N-representability conditions beyond T1 and T2: 5 electrons in 6 orbitals of TiCH₂⁻

TiCH₂⁻. It lies in the yz plane. We keep 5 electrons in 6 localized ROHF/def2-SVP orbitals of the doublet, and freeze the other 26. Filled in the mean field: 1 = dyz(Ti), 2 = s(Ti). Half filled: 3 = px(C). Empty: 4 = dxy(Ti), 5 = dx²−y²(Ti), 6 = dxz(Ti).

H = Σ h_pq E_pq + ½ Σ (pq|rs)(E_pq E_rs − δ_qr E_ps), where E_pq = a_p†a_q + b_p†b_q, and a and b annihilate up and down electrons. Our bounds are for this finite model, defined by these rounded integrals, with h_pq = h_qp, (pq|rs) = (qp|rs) = (rs|pq) and all others zero. All energies are in millihartree.
h11 = −1504, h22 = −904, h33 = −1082, h44 = −1504, h55 = −1504, h66 = −1443, h25 = −16, h36 = −152
(11|11) = 622, (11|22) = 250, (11|33) = 272, (11|44) = 580, (11|55) = 583, (11|66) = 571, (22|22) = 197, (22|33) = 177, (22|44) = 253, (22|55) = 252, (22|66) = 248, (33|33) = 481, (33|44) = 264, (33|55) = 264, (33|66) = 297, (44|44) = 635, (44|55) = 608, (44|66) = 576, (55|55) = 635, (55|66) = 573, (66|66) = 614
(12|12) = 6, (13|13) = 2, (14|14) = 24, (15|15) = 24, (16|16) = 23, (23|23) = 6, (24|24) = 6, (25|25) = 6, (26|26) = 5, (34|34) = 2, (35|35) = 2, (36|36) = 34, (45|45) = 14, (46|46) = 23, (56|56) = 23
(11|25) = 4, (11|36) = 62, (22|25) = 2, (22|36) = 16, (33|25) = 4, (33|36) = −54, (44|25) = 9, (44|36) = 66, (55|25) = 8, (55|36) = 65, (66|25) = 12, (66|36) = 63
(12|15) = −2, (12|46) = 2, (13|16) = 5, (13|24) = 1, (14|23) = 2, (14|26) = 2, (14|35) = 2, (14|56) = 11, (15|34) = −2, (15|46) = −10, (16|24) = 4, (16|45) = −1, (23|35) = 2, (23|56) = 1, (25|36) = 2, (26|56) = 2, (34|46) = 5, (35|56) = 5

We want a narrow window on the energy E of the lowest doublet. What should we reach for if even the three-index conditions T1 and T2 aren't enough? The variational 2-RDM (two-electron reduced density matrix) lower bound, or bootstrap, is a semidefinite program. Its unknowns are the one- and two-body moments (expectation values), and it minimizes ⟨H⟩ under conditions that the true state meets. The moments that it finds, the minimizer, need not be those of any state. They can be taken real, and averaged over spin rotations and the changes of orbitals' signs that leave H unchanged. For an open shell, averaging over rotations makes the program smaller but the bound weaker. We start with the sum rules ⟨N⟩ = 5, ⟨E_pq N⟩ = 5⟨E_pq⟩ and ⟨S²⟩ = ¾, and with ⟨O†O⟩ ≥ 0 for every O that removes two electrons (the P condition), adds two (Q) or moves one (G). Once we have added the three-index conditions, we set a target for the gap. At each step we try several further conditions, and keep the cheapest that meets the target, or else the cheapest that gains at least nine tenths as much as the best.

For orbital 1, say, n1 = E11, q1 = n1 − 1, S1 is its spin, and s1 and d1 project on single and double occupation. A configuration lists the number of electrons in each orbital. The upper bound comes from a trial state, here the lowest doublet eigenvector, at −3284.924. Its main configurations, with their weights rounded down, are 121001 56.9%, 122000 31.0%, 021110 11.5%, 120002 0.20%, 111011 0.10%, 112010 0.05%. Numbers are computed in floating point unless they are called proved. Proved bounds are rounded outwards. Unproved energies and gains can be off by 1 in their last digit, as we round them so that they add up. Working uses the printed numbers, an expectation value given without working uses the unrounded moments, and a 0 may be a small number rounded.

P, Q and G give −3289.691, which leaves a gap of 4.767. We show a few of the moments, rounded, in units of 10⁻⁴. We mostly pick ones that differ a lot from the trial state's, or that a test below depends on.
moment | meaning | trial state | minimizer
n5 | electrons in dx²−y²(Ti) | 1174 | 2246
n6 | electrons in dxz(Ti) | 5751 | 5489
s1 | dyz(Ti) singly occupied | 8844 | 8002
s3 | px(C) singly occupied | 6860 | 6951
q3n6 | excess electrons in px(C) times electrons in dxz(Ti) | −41 | −263
S3·S6 | spin correlation of px(C) and dxz(Ti) | −3827 | −3919
E41E65 | electrons from dyz(Ti) to dxy(Ti) and from dx²−y²(Ti) to dxz(Ti) | −3 | −257
Against the trial state, the minimizer changes the terms of H that move no electrons by −5.17. Among the others, it saves most on moving two electrons from dyz(Ti) and dx²−y²(Ti) to dxy(Ti) and dxz(Ti) (−0.61), then a pair from px(C) to dxz(Ti) (−0.60), then two electrons from dyz(Ti) and dxy(Ti) to dx²−y²(Ti) and dxz(Ti) (−0.37).

Erdahl's T1 condition is ⟨O†O + OO†⟩ ≥ 0 for any sum O of products of three annihilators. The three-body terms cancel. T2 is like T1, but for products of a creator followed by two annihilators. The negative eigenvalues of the whole T1 matrix, over spin orbitals, add up to −486 in those units, with most weight on products of the orbitals 336 (50%), 236 (13%), 245 (12%) and 334 (7%). Those of T2 add up to −5677, led by 6†36 (18%), 1†36 (13%), 6†16 (11%) and 4†36 (7%).

To find the numbered tests, we scan thousands of simple inequalities at the minimizer, and pick a few that it breaks, favouring short ones with a large estimated gain.

(1) W = 5 S3·S6 − 3 S1·S6 vanishes unless dxz(Ti) has an unpaired electron. If only orbital 3 has one too, W ≥ −15/4, and if only 1 has, W ≥ −¾. If both have, W is ½ in the quartet and −4 or 3 in the doublets. So W ≥ −4 s6.
⟨4 s6 + 5 S3·S6 − 3 S1·S6⟩ = 4(5409) + 5(−3919) − 3(1252) = −1715, which is impossible. The trial state gives 370.

(2) X = q3 + n6, the electrons in px(C) and dxz(Ti) less 1, takes integer values, so X² ≥ X.
⟨X⟩ = ⟨q3 + n6⟩ = 2980 + 5489 = 8469
⟨X²⟩ = ⟨1 + n6 − s3 + 2 d6 + 2 q3n6⟩ = 10000 + 5489 − 6951 + 2(40) + 2(−263) = 8092
⟨½X(X − 1)⟩ = ½(8092) − ½(8469) = −188.5, which is impossible. The trial state gives 3.8.

T2′ extends T2 by letting each of its two squares add its own single annihilators, on any of the same orbitals, to O.
Adding all of T1, which costs 2695, leaves 3.554. Adding all of T2′ as well, which costs 30201, leaves 0.268.

Step 1. Together they give −3285.192, which leaves a gap of 0.268. We set a target of 0.01.
moment | meaning | trial state | minimizer
n5 | electrons in dx²−y²(Ti) | 1174 | 1863
q1 | excess electrons in dyz(Ti) | −1155 | −1812
s1 | dyz(Ti) singly occupied | 8844 | 8188
E51E64 | electrons from dyz(Ti) to dx²−y²(Ti) and from dxy(Ti) to dxz(Ti) | 1 | 246
E61E45 | electrons from dyz(Ti) to dxz(Ti) and from dx²−y²(Ti) to dxy(Ti) | 2 | 77
Against the trial state, the minimizer changes the terms of H that move no electrons by −2.887. Among the others, it saves most on moving two electrons from dyz(Ti) and dxy(Ti) to dx²−y²(Ti) and dxz(Ti) (−0.443), then two electrons from dyz(Ti) and dx²−y²(Ti) to dxy(Ti) and dxz(Ti) (−0.179).

We can ask that a few orbitals have a positive reduced density matrix, with only the electron numbers and spins that the other orbitals can complete. Its higher moments are new unknowns, shared with any other condition on those orbitals. Three-positivity is ⟨O†O⟩ ≥ 0 for every O with terms of degree one and three, with the three-body moments as new unknowns.
A condition's cost is its number of Lagrange multipliers: one for an equation or inequality, and r(r + 1)/2 for each spin block with r rows, which makes 2034 for P, Q and G. Its least eigenvalue is that of its matrix at the current minimizer, in the moments' units, with a row for each distinct product of operators. Its gain is the rise in the bound when we add it and solve again. A density matrix has a row for each allowed state. Higher moments are chosen to make the least eigenvalue as large as possible, even where kept conditions share them.
To search for good orbitals for a type and size of condition, we find its least eigenvalue on up to 20 sets, and try those where it is lowest.
condition | cost | least eigenvalue | gain
density matrix of {1,3,6} | 104 | −0.39 | 0.027
density matrix of {1,3,4,6} | 846 | −0.19 | 0.054
density matrix of {1,3,5,6} | 846 | −0.53 | 0.126
density matrix of {3,4,5,6} | 846 | −0.16 | 0.089
density matrices of all triples | 2080 | −0.43 | 0.076
three-positivity on {1,3,5,6} | 5732 | −11 | 0.107
three-positivity on {1,2,3,5,6} | 21330 | −11 | 0.164
three-positivity on {1,3,4,5,6} | 21330 | −18 | 0.182
We keep three-positivity on {1,3,4,5,6}, and the gap falls to 0.086.

Step 2. The unit is now 10⁻⁵.
moment | meaning | trial state | minimizer
n5 | electrons in dx²−y²(Ti) | 11739 | 12508
n5n6 | electrons in dx²−y²(Ti) times electrons in dxz(Ti) | 119 | 644
q1n6 | excess electrons in dyz(Ti) times electrons in dxz(Ti) | −26 | −594
E52 | an electron from s(Ti) to dx²−y²(Ti) | −4853 | −4702
E51E64 | electrons from dyz(Ti) to dx²−y²(Ti) and from dxy(Ti) to dxz(Ti) | 10 | 326

The Brillouin conditions are ⟨[H, E_pq]⟩ = 0, which holds in any eigenstate.
condition | cost | least eigenvalue | gain
Brillouin conditions | 15 | – | 0.000
density matrix of {1,2,5} | 104 | −0.07 | 0.000
density matrix of {1,2,3,5} | 846 | −0.10 | 0.003
density matrix of {1,2,4,6} | 846 | −0.23 | 0.005
density matrix of {2,3,5,6} | 846 | −0.25 | 0.032
three-positivity on {2,3,5,6} | 5732 | −4.6 | 0.026
three-positivity on {1,2,3,5,6} | 21330 | −4.8 | 0.029
three-positivity on {1,2,4,5,6} | 21330 | −9.6 | 0.012
We keep the density matrix of {2,3,5,6}, and the gap falls to 0.054.

Step 3.
moment | meaning | trial state | minimizer
n5n6 | electrons in dx²−y²(Ti) times electrons in dxz(Ti) | 119 | 395
q1n6 | excess electrons in dyz(Ti) times electrons in dxz(Ti) | −26 | −329
q1q3 | excess electrons in dyz(Ti) times excess electrons in px(C) | 0 | −191
E51E64 | electrons from dyz(Ti) to dx²−y²(Ti) and from dxy(Ti) to dxz(Ti) | 10 | 183
E61E42 | electrons from dyz(Ti) to dxz(Ti) and from s(Ti) to dxy(Ti) | −936 | −1200

condition | cost | least eigenvalue | gain
density matrix of {2,3,4} | 104 | −0.05 | 0.001
density matrix of {1,2,3,4} | 846 | −0.15 | 0.007
density matrix of {1,2,3,5} | 846 | −0.08 | 0.003
density matrix of {1,2,4,6} | 846 | −0.22 | 0.005
three-positivity on {1,2,4,6} | 5732 | −2.0 | 0.002
three-positivity on {1,2,3,4,6} | 21330 | −3.6 | 0.017
three-positivity on {1,2,3,5,6} | 21330 | −1.2 | 0.004
three-positivity on {1,2,4,5,6} | 21330 | −4.1 | 0.012
The last addition has cut the gain of three-positivity on {1,2,3,5,6} from 0.029 to 0.004. We keep three-positivity on {1,2,3,4,6}, and the gap falls to 0.037.

Step 4.
moment | meaning | trial state | minimizer
s1 | dyz(Ti) singly occupied | 88443 | 88125
n5n6 | electrons in dx²−y²(Ti) times electrons in dxz(Ti) | 119 | 326
q1n6 | excess electrons in dyz(Ti) times electrons in dxz(Ti) | −26 | −265
q1q3 | excess electrons in dyz(Ti) times excess electrons in px(C) | 0 | −150
E51E64 | electrons from dyz(Ti) to dx²−y²(Ti) and from dxy(Ti) to dxz(Ti) | 10 | 146
Against the trial state, the minimizer changes the terms of H that move no electrons by −0.037. Among the others, it saves most on moving two electrons from dyz(Ti) and dxy(Ti) to dx²−y²(Ti) and dxz(Ti) (−0.025), then an electron from s(Ti) to dx²−y²(Ti) (−0.017), then a pair from s(Ti) to dx²−y²(Ti) (−0.013).

condition | cost | least eigenvalue | gain
density matrix of {2,4,5} | 104 | 0.04 | 0.000
density matrix of {1,2,3,5} | 846 | −0.08 | 0.002
density matrix of {1,2,5,6} | 846 | −0.01 | 0.003
density matrix of {2,3,4,5} | 846 | −0.01 | 0.003
three-positivity on {1,2,3,5} | 5732 | −0.19 | 0.000
three-positivity on {1,2,3,4,5} | 21330 | −1.6 | 0.007
three-positivity on {1,2,4,5,6} | 21330 | −2.1 | 0.008
We keep three-positivity on {1,2,4,5,6}, and the gap falls to 0.029.

We stop here, as the bound is within 0.03 of the exact energy.

These four additions cost 64836, and fall short of the target. Leaving out each addition in turn would lose 0.087, 0.036, 0.013 and 0.008. With our additions but without T2′, the gap would be 0.049. For the member of the multiplet with Sz = S, which S₊ annihilates, instead of the average over rotations, P, Q, G, T1 and T2′ alone would leave 0.034.

For the conditions that we kept, the Lagrange multipliers write H as a constant plus terms with nonnegative expectation values (a sum-of-squares certificate, too long to print). Rounding them and the trial state, checking in exact arithmetic and rounding the result outwards proves −3284.953 ≤ E ≤ −3284.923.
Evaluating the certificate in the trial state shows where the remaining gap is, rounded so as to add up: 0.009 in all of T2′, 0.007 in three-positivity on {1,3,4,5,6}, 0.003 in the density matrix of {2,3,5,6}, 0.006 in three-positivity on {1,2,3,4,6} and 0.004 in three-positivity on {1,2,4,5,6}. The other conditions have under 0.001 each.